Testing ten moments of three boson modes

The a are boson annihilation operators. Does any state have these means?
  (a) ⟨a₁a₂⟩ = 0, ⟨a₁†a₁⟩ = 0.66, ⟨a₂†a₂⟩ = 0.74, ⟨a₃†a₃⟩ = 0.2, ⟨a₁†²a₁²⟩ = 0.32, ⟨a₃†²a₁²⟩ = 0.16, ⟨a₃†²a₃²⟩ = 0.08, ⟨a₁†a₁²a₂⟩ = 0, ⟨a₂†a₃†²a₁⟩ = 0, ⟨a₁†a₂†a₁a₂⟩ = 0.32
  (b) ⟨a₁a₂⟩ = 0.7, ⟨a₁†a₁⟩ = 0.4, ⟨a₂†a₂⟩ = 0.3, ⟨a₃†a₃⟩ = 0.15, ⟨a₁†²a₁²⟩ = 0.6, ⟨a₃†²a₁²⟩ = −0.2, ⟨a₃†²a₃²⟩ = 0.4, ⟨a₁†a₁²a₂⟩ = 0.1, ⟨a₂†a₃†²a₁⟩ = 0.7, ⟨a₁†a₂†a₁a₂⟩ = 0.4
  (c) ⟨a₁a₂⟩ = −0.04, ⟨a₁†a₁⟩ = 0.14, ⟨a₂†a₂⟩ = 0.1, ⟨a₃†a₃⟩ = 0.24, ⟨a₁†²a₁²⟩ = 0.42, ⟨a₃†²a₁²⟩ = −0.68, ⟨a₃†²a₃²⟩ = 1.02, ⟨a₁†a₁²a₂⟩ = −0.5, ⟨a₂†a₃†²a₁⟩ = −0.5, ⟨a₁†a₂†a₁a₂⟩ = 0.08
  (d) ⟨a₁a₂⟩ = 0.02, ⟨a₁†a₁⟩ = 0.92, ⟨a₂†a₂⟩ = 0.3, ⟨a₃†a₃⟩ = 0.54, ⟨a₁†²a₁²⟩ = 0.72, ⟨a₃†²a₁²⟩ = 0.48, ⟨a₃†²a₃²⟩ = 0.32, ⟨a₁†a₁²a₂⟩ = 0, ⟨a₂†a₃†²a₁⟩ = 0, ⟨a₁†a₂†a₁a₂⟩ = 0.02

(a) For A = x₁·a₁†² + x₂·a₁†a₂ + x₃·a₃†² with real x, every state has ⟨A†A⟩ = xᵀMx ≥ 0. Here Mᵢⱼ is the real part of ⟨Oᵢ†Oⱼ⟩, for the operators O in A. The given means are real, so the adjoint of each operator has the same mean:
  M₁₁ = 2 + 4⟨a₁†a₁⟩ + ⟨a₁†²a₁²⟩; M₁₂ = 2⟨a₁a₂⟩ + ⟨a₁†a₁²a₂⟩; M₁₃ = ⟨a₃†²a₁²⟩
  M₂₂ = ⟨a₂†a₂⟩ + ⟨a₁†a₂†a₁a₂⟩; M₂₃ = ⟨a₂†a₃†²a₁⟩
  M₃₃ = 2 + 4⟨a₃†a₃⟩ + ⟨a₃†²a₃²⟩
With the given numbers, M = [[4.96, 0, 0.16], [0, 1.06, 0], [0.16, 0, 2.88]]. No principal 2 × 2 minor is negative. Completing squares,
  50xᵀMx = 53x₂² + (4/9)(x₁ + 18x₃)² + (2228/9)x₁².

No square has a negative coefficient, which proves nothing by itself. But the means are those of (4a₂† − 2a₃† + 4a₁†a₂† + a₁†a₃† + 2a₁†² − a₂†a₃† + a₂†² + a₃†²)|0⟩, of squared norm 50.

(b) With the given numbers, M = [[4.2, 1.5, −0.2], [1.5, 0.7, 0.7], [−0.2, 0.7, 3]]. Completing squares,
  10xᵀMx = (1/7)(15x₁ + 7x₂ + 7x₃)² + (1/23)(−17x₁ + 23x₃)² − (436/161)x₁².

The squared forms are independent, so a negative coefficient makes xᵀMx negative for some x, and no state has these means. For example, A = −3a₁†a₂ + a₁†² + a₃†² demands 4 − 12⟨a₁a₂⟩ + 4⟨a₁†a₁⟩ + 9⟨a₂†a₂⟩ + 4⟨a₃†a₃⟩ − 6⟨a₂†a₃†²a₁⟩ + 2⟨a₃†²a₁²⟩ + 9⟨a₁†a₂†a₁a₂⟩ − 6⟨a₁†a₁²a₂⟩ + ⟨a₁†²a₁²⟩ + ⟨a₃†²a₃²⟩ ≥ 0, but 4 − 12·0.7 + 4·0.4 + 9·0.3 + 4·0.15 − 6·0.7 + 2·(−0.2) + 9·0.4 − 6·0.1 + 0.6 + 0.4 = −0.1.

(c) With the given numbers, M = [[2.98, −0.58, −0.68], [−0.58, 0.18, −0.5], [−0.68, −0.5, 3.98]]. Completing squares,
  50xᵀMx = (1/9)(−29x₁ + 9x₂ − 25x₃)² + (1/4500)(500x₁ − 1031x₃)² − (53329/500)x₃².

No state has these means: A = 4a₁†a₂ + a₁†² + a₃†² demands 4 + 16⟨a₁a₂⟩ + 4⟨a₁†a₁⟩ + 16⟨a₂†a₂⟩ + 4⟨a₃†a₃⟩ + 8⟨a₂†a₃†²a₁⟩ + 2⟨a₃†²a₁²⟩ + 16⟨a₁†a₂†a₁a₂⟩ + 8⟨a₁†a₁²a₂⟩ + ⟨a₁†²a₁²⟩ + ⟨a₃†²a₃²⟩ ≥ 0, but 4 + 16·(−0.04) + 4·0.14 + 16·0.1 + 4·0.24 + 8·(−0.5) + 2·(−0.68) + 16·0.08 + 8·(−0.5) + 0.42 + 1.02 = −0.16.

(d) With the given numbers, M = [[6.4, 0.04, 0.48], [0.04, 0.32, 0], [0.48, 0, 4.48]]. Completing squares,
  25xᵀMx = (1/8)(x₁ + 8x₂)² + (1/7)(3x₁ + 28x₃)² + (8881/56)x₁².

The means pass, and are those of (1 + 3a₂† + a₃† + a₁†a₂† + 3a₁†a₃† + 3a₁†² + a₂†a₃† + a₂†² + 2a₃†²)|0⟩, of squared norm 50.